CN¹²⁺ at a bond length of 0.6, lowest π state: bounding the mean square of z from both sides by a moment bootstrap

An electron moves around two fixed nuclei on the z axis: A, of charge 7, at z = −0.3, and B, of charge 6, at z = 0.3. Its distances are a from A and b from B. E is the lowest level with angular momentum 1 about the z axis. In atomic units, without the constant Coulomb energy between A and B,
  H = −∇²/2 + V, with V = −7/a − 6/b.
Take it as known from a trial state that E ≤ −15.00351. The trial state's other means are not bounds, however. The task is to bound the mean square of z in the exact state, without a basis set.

Use the prolate spheroidal coordinates λ = 5(a + b)/3 and μ = 5(a − b)/3, and let p = λ² − μ², so that λ ≥ 1, −1 ≤ μ ≤ 1 and V = 10μ/(3p) − 130λ/(3p). The lowest state is unique and has no nodes beyond those that its symmetry forces, so it is χ times a function of λ and μ, where χ = x + iy. As ∇²χ = 0, ∇²(χf) = χΔf, where Δf = ∇²f + 2∇χ·∇f/χ. Then
  |∇λ|² = 100(λ² − 1)/(9p), |∇μ|² = 100(1 − μ²)/(9p), ∇λ·∇μ = 0, Δλ = 400λ/(9p), Δμ = −400μ/(9p).
The quantity to bound is the mean of O = 9λ²μ²/100. In the trial state, which comes from a large variational calculation, this mean is about 0.095 (computed).

Let ψ be the lowest state, ⟨X⟩ the mean of X with weight |ψ|², and g = ∇ ln(ψ/χ). For any function f, ⟨f(H − E)⟩ = 0, which after integrating by parts reads
  ⟨f|g|²/2 + f(V − E) − Δf/4⟩ = 0.
For any vector field Y, integrating by parts gives
  ⟨Y·g + div Y/2⟩ = 0,
where div includes the weight |χ|², so that div(h∇v) = ∇h·∇v + hΔv. Here Y and ∇f must stay bounded near the charges, have no jumps, and grow at most like a power, so that no boundary term is left. The bootstrap keeps a few of these identities, forgets that they come from a wave function, and allows any probability distribution of the configuration and of g that satisfies them. The bound is the most extreme mean of any allowed distribution. An identity that this distribution already satisfies can't improve it alone. One that it violates may not either, if other distributions tie with it. To prove a bound, add the identities with multipliers, so that f and Y become sums. Completing the square in g gives
  ⟨f(V − E) − Δf/4 + div Y/2 − |Y|²/(2f)⟩ ≤ 0, provided that f ≥ 0.
As f ≥ 0, this stays true with E raised to −15.00351. Call the function in these brackets U. Then if O + U ≥ C everywhere, ⟨O⟩ ≥ C, and if O − U ≤ C everywhere, ⟨O⟩ ≤ C. “Proved” means that this was verified rigorously for all configurations by Bernstein subdivision. Proved bounds are rounded outwards. Limits are for ε → 0⁺, and a vanishing probability can still add to a mean that is large there. The distributions are rounded, so they meet even the kept identities only to within about 3% of their terms.

Each round scans a list of 26 simple identities for single additions, taking each f with its matching Y. It also looks for groups, by adding all the identities up to some degree and, if they gain, dropping the least useful in turn. It sets aside additions that gain too little, are numerically doubtful, or would bring more than 6 new identities or 14 in all. Of the rest it keeps the one with the largest estimate of ln(old gap/new gap)/(n + 1), even if another has a better bound. Here n is the number of identities added, and the gap is to the trial state's mean of O. Any other additions shown are picked afterwards, and only if their bounds are worse and don't nearly tie. The tests on the distributions also come afterwards, and play no part in the choice.

First the lower bound. Start with (1) and (2):
  (1) f = 1: ⟨|g|²⟩/2 + 10⟨μ/p⟩/3 − 130⟨λ/p⟩/3 − E = 0.
  (2) Y = ∇λ: ⟨∇λ·g⟩ + 200⟨λ/p⟩/9 = 0.
These alone give nothing beyond the range of O itself (computed).

Round 1. Some of the candidate identities:
  (3) Y = ∇μ: ⟨∇μ·g⟩ − 200⟨μ/p⟩/9 = 0.
  (4) Y = μ∇μ: ⟨μ∇μ·g⟩ + 50⟨1/p⟩/9 − 250⟨μ²/p⟩/9 = 0.
  (5) f = λ: ⟨λ|g|²⟩/2 − 100⟨λ/p⟩/9 − 130⟨λ²/p⟩/3 + 10⟨λμ/p⟩/3 − E⟨λ⟩ = 0.
  (6) Y = μ²∇λ: ⟨μ²∇λ·g⟩ + 200⟨λμ²/p⟩/9 = 0.
  (7) Y = μ²∇μ: ⟨μ²∇μ·g⟩ + 100⟨μ/p⟩/9 − 100⟨μ³/p⟩/3 = 0.
  (8) Y = λ∇λ: ⟨λ∇λ·g⟩ + 250⟨λ²/p⟩/9 − 50⟨1/p⟩/9 = 0.
  (9) f = λ²: ⟨λ²|g|²⟩/2 + 50⟨1/p⟩/9 − 250⟨λ²/p⟩/9 − 130⟨λ³/p⟩/3 + 10⟨λ²μ/p⟩/3 − E⟨λ²⟩ = 0.
Adding identities to those kept so far would give (computed):
  (3): no gain (meaning under about 1% of what is left to gain)
  (5) and (8): no gain
  (3), (4), (5), (6), (7) and (9): ⟨O⟩ ≥ 0.062
  (4): no gain
Keep (3), (4), (5), (6), (7) and (9). Leaving one of them out would give, for example (computed):
  (3), (4), (5), (6) and (7) alone: ⟨O⟩ ≥ 0.024
  (3), (4), (5), (6) and (9) alone: ⟨O⟩ ≥ 0.049
With f = 0.4908 − 0.044λ + 0.006λ² and Y = (0.624 + 0.063μ²)∇λ + (0.0767 − 0.2μ − 0.013μ²)∇μ, ⟨O⟩ ≥ 0.061 is proved.
The allowed distribution with the smallest ⟨O⟩ is about this one (computed), which no wave function has:
  probability 0.359 at λ = 2.98, μ = 0.02 (0.89 from B), with g = −1.51∇λ − 0.18∇μ
  probability 0.31 at λ = 1.48, μ = −0.37 (0.33 from A), with g = −1.44∇λ − 0.34∇μ
  probability 0.22 at λ = 1.59, μ = 0.44 (0.35 from B), with g = −1.46∇λ + 0.032∇μ
  probability 0.072 at λ = 2.1, μ = −1 (on the axis, 0.33 from A), with g = −1.62∇λ − 0.621∇μ
  probability 0.039 at λ = 2.15, μ = 1 (on the axis, 0.35 from B), with g = −1.62∇λ + 0.32∇μ

Round 2. Some of the candidate identities, tested on this distribution with E = −15.00351:
  (10) Y = λμ²∇λ: ⟨λμ²∇λ·g⟩ + 250⟨λ²μ²/p⟩/9 − 50⟨μ²/p⟩/9 = 0.
    Here the left side is −5.54 + 6.51 − 0.39 ≈ 0.58.
  (11) f = μ²: ⟨μ²|g|²⟩/2 − 50⟨1/p⟩/9 + 250⟨μ²/p⟩/9 − 130⟨λμ²/p⟩/3 + 10⟨μ³/p⟩/3 − E⟨μ²⟩ = 0.
    Here the left side is 2.25 − 1.76 + 1.97 − 5.51 − 0.03 + 2.94 ≈ −0.14.
  (12) Y = λ²∇λ: ⟨λ²∇λ·g⟩ + 100⟨λ³/p⟩/3 − 100⟨λ/p⟩/9 = 0.
    Here the left side is −68.6 + 74.7 − 6.2 ≈ −0.1.
  (13) Y = λμ∇λ: ⟨λμ∇λ·g⟩ + 250⟨λ²μ/p⟩/9 − 50⟨μ/p⟩/9 = 0.
    Here the left side is 0.83 − 1.49 + 0.13 ≈ −0.53.
  (14) Y = μ∇λ: ⟨μ∇λ·g⟩ + 200⟨λμ/p⟩/9 = 0.
    Here the left side is 0.523 − 0.789 ≈ −0.266.
  (15) f = λμ²: ⟨λμ²|g|²⟩/2 − 50⟨λ/p⟩/9 + 50⟨λμ²/p⟩/3 − 130⟨λ²μ²/p⟩/3 + 10⟨λμ³/p⟩/3 − E⟨λμ²⟩ = 0.
    Here the left side is 4.4 − 3.1 + 2.1 − 10.2 − 0.07 + 5.5 ≈ −1.4.
Adding identities to those kept so far would give (computed):
  (10): ⟨O⟩ ≥ 0.071
  (11): ⟨O⟩ ≥ 0.065
  (12): ⟨O⟩ ≥ 0.063
  (13): no gain
  (14): no gain
  (10) and (15): ⟨O⟩ ≥ 0.074
Keep (10) and (15). With f = 0.2648 − 0.022λ + 0.003λ² − 0.017λμ² and Y = (0.34 + 0.016μ² − 0.009λμ²)∇λ + (0.04 − 0.113μ − 0.012μ²)∇μ, ⟨O⟩ ≥ 0.073 is proved.
The allowed distribution with the smallest ⟨O⟩ is about this one (computed), which no wave function has:
  probability 0.332 at λ = 1.65, μ = 0.4 (0.38 from B), with g = −1.47∇λ + 0.031∇μ
  probability 0.32 at λ = 2.94, μ = 0.03 (0.87 from B), with g = −1.5∇λ − 0.16∇μ
  probability 0.28 at λ = 1.49, μ = −0.54 (0.29 from A), with g = −1.47∇λ − 0.42∇μ
  probability 0.044 at λ = 2.74, μ = 1 (on the axis, 0.52 from B), with g = −1.84∇λ + 0.47∇μ
  probability 0.024 at λ = 2.63, μ = −1 (on the axis, 0.49 from A), with g = −1.82∇λ − 0.771∇μ

Round 3. Some of the candidate identities, tested on this distribution with E = −15.00351:
  (8) as above.
    Here the left side is −27.9 + 29.8 − 1.8 ≈ 0.1.
  (16) Y = λμ∇μ: ⟨λμ∇μ·g⟩ + 50⟨λ/p⟩/9 − 250⟨λμ²/p⟩/9 = 0.
    Here the left side is 0.41 + 3.16 − 3.52 ≈ 0.05.
  (11) as above.
    Here the left side is 2.35 − 1.79 + 2.05 − 5.49 − 0.04 + 3.05 ≈ 0.13.
  (17) Y = λ∇μ: ⟨λ∇μ·g⟩ − 200⟨λμ/p⟩/9 = 0.
    Here the left side is −0.847 + 0.449 ≈ −0.398.
Adding identities to those kept so far would give (computed):
  (8): ⟨O⟩ ≥ 0.0753
  (16): ⟨O⟩ ≥ 0.0752
  (8) and (11): ⟨O⟩ ≥ 0.0825
  (17): ⟨O⟩ ≥ 0.0749
  (11): ⟨O⟩ ≥ 0.0799
Keep (8) and (11). With f = 0.2183 + 0.0025λ + 0.0022λ² + 0.07μ² − 0.051λμ² and Y = (0.294 + 0.03λ + 0.065μ² − 0.05λμ²)∇λ + (0.0389 − 0.098μ − 0.007μ²)∇μ, ⟨O⟩ ≥ 0.0819 is proved.
One more round was tried, but did not end in a better proved bound.

Now the upper bound. Start with (1) and (2).
No bound is found with these alone, so the search first adds (9) and (12).
With f = 0.011λ² − 0.01 and Y = (0.005 + 0.01λ²)∇λ, ⟨O⟩ ≤ 0.74 is proved.

Round 1. Adding identities to those kept so far would give (computed):
  (8): ⟨O⟩ ≤ 0.71
  (14): no gain
  (16): ⟨O⟩ ≤ 0.31
  (5) and (8): ⟨O⟩ ≤ 0.62
Keep (16). With f = 0.035 + 0.014λ² and Y = (0.08 + 0.015λ²)∇λ − 0.06λμ∇μ, ⟨O⟩ ≤ 0.32 is proved.
The allowed distribution with the largest ⟨O⟩ is about this one (computed), which no wave function has:
  probability 0.79 at λ = 1.67, μ = −0.43 (0.37 from A), with g = −1.65∇λ − 0.582∇μ
  probability 0.21 at λ = 3.8, μ = −1 (on the axis, 0.84 from A), with g = −1.25∇λ − 0.961∇μ

Round 2. Some of the candidate identities, tested on this distribution with E = −15.00351:
  (3) as above.
    Here the left side is −1.60 + 3.25 ≈ 1.65.
  (11) as above.
    Here the left side is 3.43 − 1.77 + 1.99 − 6.63 − 0.13 + 5.34 ≈ 2.23.
  (6) as above.
    Here the left side is −4.76 + 3.40 ≈ −1.36.
  (17) as above.
    Here the left side is −2.67 + 6.16 ≈ 3.49.
  (8) as above.
    Here the left side is −27.7 + 29.8 − 1.8 ≈ 0.3.
Adding identities to those kept so far would give (computed):
  (3): ⟨O⟩ ≤ 0.265
  (6) and (11): ⟨O⟩ ≤ 0.257
  (17): ⟨O⟩ ≤ 0.269
  (3) and (8): ⟨O⟩ ≤ 0.233
  (8): ⟨O⟩ ≤ 0.285
Keep (3) and (8). With f = 0.166 + 0.012λ² and Y = (0.19 + 0.07λ + 0.0003λ²)∇λ + (0.034 − 0.11λμ)∇μ, ⟨O⟩ ≤ 0.236 is proved.
The allowed distribution with the largest ⟨O⟩ is about this one (computed), which no wave function has:
  probability 0.797 at λ = 1.89, μ = −0.32 (0.47 from A), with g = −1.55∇λ − 0.481∇μ
  probability 0.17 at λ = 3.7, μ = −1 (on the axis, 0.81 from A), with g = −1.37∇λ − 1.34∇μ
  probability 0.02 at λ = 1, μ = 0.82 (between A and B, 0.054 from B), with g = −1.46∇λ + 0.32∇μ
  probability 0.013 at λ = 1, μ = −0.58 (between A and B, 0.13 from A), with g = −1.46∇λ − 0.549∇μ

Round 3. Some of the candidate identities, tested on this distribution with E = −15.00351:
  (4) as above.
    Here the left side is 0.46 + 1.80 − 2.35 ≈ −0.09.
  (17) as above.
    Here the left side is −2.09 + 3.33 ≈ 1.24.
  (11) as above.
    Here the left side is 2.62 − 1.80 + 2.35 − 6.14 + 0.03 + 4.04 ≈ 1.10.
Adding identities to those kept so far would give (computed):
  (17): ⟨O⟩ ≤ 0.224
  (4) and (11): ⟨O⟩ ≤ 0.160
Keep (4) and (11). Leaving one of them out would give, for example (computed):
  (4) alone: ⟨O⟩ ≤ 0.225
  (11) alone: ⟨O⟩ ≤ 0.219
With f = 0.5675 + 0.00754λ² + 0.07μ² and Y = (0.768 + 0.09λ − 0.005λ²)∇λ + (0.105 − 0.4μ + 0.04λμ)∇μ, ⟨O⟩ ≤ 0.162 is proved.
The allowed distribution with the largest ⟨O⟩ is about this one (computed), which no wave function has:
  probability 0.58 at λ = 2.23, μ = −0.19 (0.61 from A), with g = −1.55∇λ − 0.27∇μ
  probability 0.27 at λ = 1.36, μ = −0.36 (0.30 from A), with g = −1.49∇λ − 0.39∇μ
  probability 0.1 at λ = 3.8, μ = −1 (on the axis, 0.84 from A), with g = −1.39∇λ − 0.473∇μ
  probability 0.05 at λ = 1.47, μ = 1 (on the axis, 0.14 from B), with g = −1.36∇λ + 0.36∇μ

Round 4. Some of the candidate identities, tested on this distribution with E = −15.00351:
  (14) as above.
    Here the left side is 3.11 − 2.04 ≈ 1.07.
  (18) Y = μ³∇λ: ⟨μ³∇λ·g⟩ + 200⟨λμ³/p⟩/9 = 0.
    Here the left side is 0.947 + 0.517 ≈ 1.464.
  (19) f = μ³: ⟨μ³|g|²⟩/2 − 50⟨μ/p⟩/3 + 50⟨μ³/p⟩ − 130⟨λμ³/p⟩/3 + 10⟨μ⁴/p⟩/3 − E⟨μ³⟩ = 0.
    Here the left side is −0.68 + 0.72 + 1.37 − 1.01 + 0.18 − 1.00 ≈ −0.42.
  (13) as above.
    Here the left side is 9.25 − 6.39 + 0.24 ≈ 3.10.
Adding identities to those kept so far would give (computed):
  (14): ⟨O⟩ ≤ 0.159
  (18) and (19): ⟨O⟩ ≤ 0.136
  (13): ⟨O⟩ ≤ 0.159
Keep (18) and (19). Leaving one of them out would give, for example (computed):
  (18) alone: ⟨O⟩ ≤ 0.157
  (19) alone: no gain
With f = 0.731 + 0.01274λ² + 0.09μ² + 0.015μ³ and Y = (1 + 0.103λ + 0.004λ² + 0.027μ³)∇λ + (0.145 − 0.56μ + 0.086λμ)∇μ, ⟨O⟩ ≤ 0.138 is proved.

Together, 0.0819 ≤ ⟨O⟩ ≤ 0.138.